One qubit and one mode with anisotropic coupling

With Pauli matrices X, Y, Z and an untruncated oscillator a, in units of a's quantum,
H = 0.25Z + a†a + [(0.6X + 0.3iY)a† + h.c.].
Bound the ground energy E from below, by sums of squares and by constraints on the ground state's moments.

Bounds are rounded outwards (lower ones down, upper ones up). Gaps and percentages come from the printed numbers, unless stated otherwise.

H is real and commutes with Z(−1)^(a†a). A Ritz state with up to 8 quanta gives E ≤ −0.69009066, which is S ≈ 0.440 below the uncoupled level at −0.250. Dropping the square A†A with A = 0.6X + 0.3iY + a leaves −0.45 + 0.61Z, so E ≥ −1.0600, a gap of 0.84 S.

Any other squares A†A may be dropped too, if what remains acts on the qubit alone. Letting A combine a, a† and qubit operators of the same symmetry gives −0.7665, closing 79% of that gap. Further terms in A, the best pair first:
Za and Za†: −0.6926, 99% closed.

Rounded, such a certificate is H = R + Σ Qᵢⱼvᵢ†vⱼ, with Q positive semidefinite and given by its lower triangle:
v = (X, iY, a, a†, Za, Za†),
Q = [0.3; −0.17, 0.3; 0.2, 0.05, 0.45; 0.1, −0.1, 0, 0.05; 0.05, 0.2, 0.05, 0, 0.45; −0.1, 0.1, 0, −0.05, 0, 0.05].
Expanding reproduces H's terms with oscillators, here up to adjoints:
Xa: 0.2 + 0.1 + 0.2 + 0.1 = 0.6
iYa: −0.05 − 0.1 − 0.05 − 0.1 = −0.3
a†a: 0.45 + 0.05 + 0.45 + 0.05 = 1
Za†a: 2·0.05 − 2·0.05 = 0
What remains is R = −0.7 + 0.01Z, whose lowest eigenvalue gives E ≥ −0.71. This short version closes 95% of the first gap.

Allowing every A that is linear in the oscillator is the same as minimizing ⟨H⟩ over moments of degree 2 with all ⟨A†A⟩ ≥ 0, and gives −0.6926. An eigenstate also has ⟨[H, O]⟩ = 0, which that optimum violates. For example, with shares from unrounded bounds:
[H, Xa] = −0.6 + 0.3Z − Xa + 0.5iYa − 0.6(Za² − Za†a) has the mean 0.028. Imposed alone, it closes 13% of what is left.
[H, iYa] = 0.3 − 0.6Z + 0.5Xa − iYa − 1.2(Za² + Za†a) has the mean 0.028. Imposed alone, it closes 5.7% of what is left.
A ground state has ⟨O†[H, O]⟩ ≥ 0 as well, since O cannot lower its energy. One case limits the fourth moment:
O = a²: ⟨1.2Xa†²a + 0.6iYa†²a + 2a†²a²⟩ ≤ 0.

In the table O runs over the products whose commutator fits the degree, and ⟨Oᵢ†[H, Oⱼ]⟩ is a positive matrix.
constraints | moments | lower bound | gap/S | time
degree 2: squares | 7 | −0.6926 | 0.0057 | 10 ms
and [H, O] | 7 | −0.6918 | 0.0039 | 10 ms
and O†[H, O] | 7 | −0.6918 | 0.0039 | 20 ms
degree 4: squares alone | 17 | −0.6926 | 0.0057 | 30 ms
and O†[H, O] for O = a² | 17 | −0.690102 | 2.6e-5 | 20 ms
and [H, O] | 17 | −0.6900981 | 1.7e-5 | 20 ms
and O†[H, O] | 17 | −0.69009070 | 9.1e-8 | 40 ms
Squares of degree 4 alone gain nothing, as their quartic terms cannot cancel. The solver's residuals are bounded with the ground state's ‖aᵏψ‖ ≤ 0.9ᵏ, which follows from taking those powers for O. Maximizing ⟨H⟩ under the last row's constraints gives E ≤ −0.6900906 with no trial state.

With ⟨H⟩ held below the Ritz bound, the sixth row encloses these moments of the equal mixture of ground states:
moment | first row's optimum (uncertified) | proved
⟨Z⟩ | −0.612 | [−0.6154, −0.6153]
⟨Xa⟩ | −0.474 | [−0.4611, −0.4609]
⟨iYa⟩ | 0.330 | [0.3333, 0.3334]
⟨a²⟩ | 0.186 | [0.1765, 0.1766]
⟨a†a⟩ | 0.227 | [0.2169, 0.2170]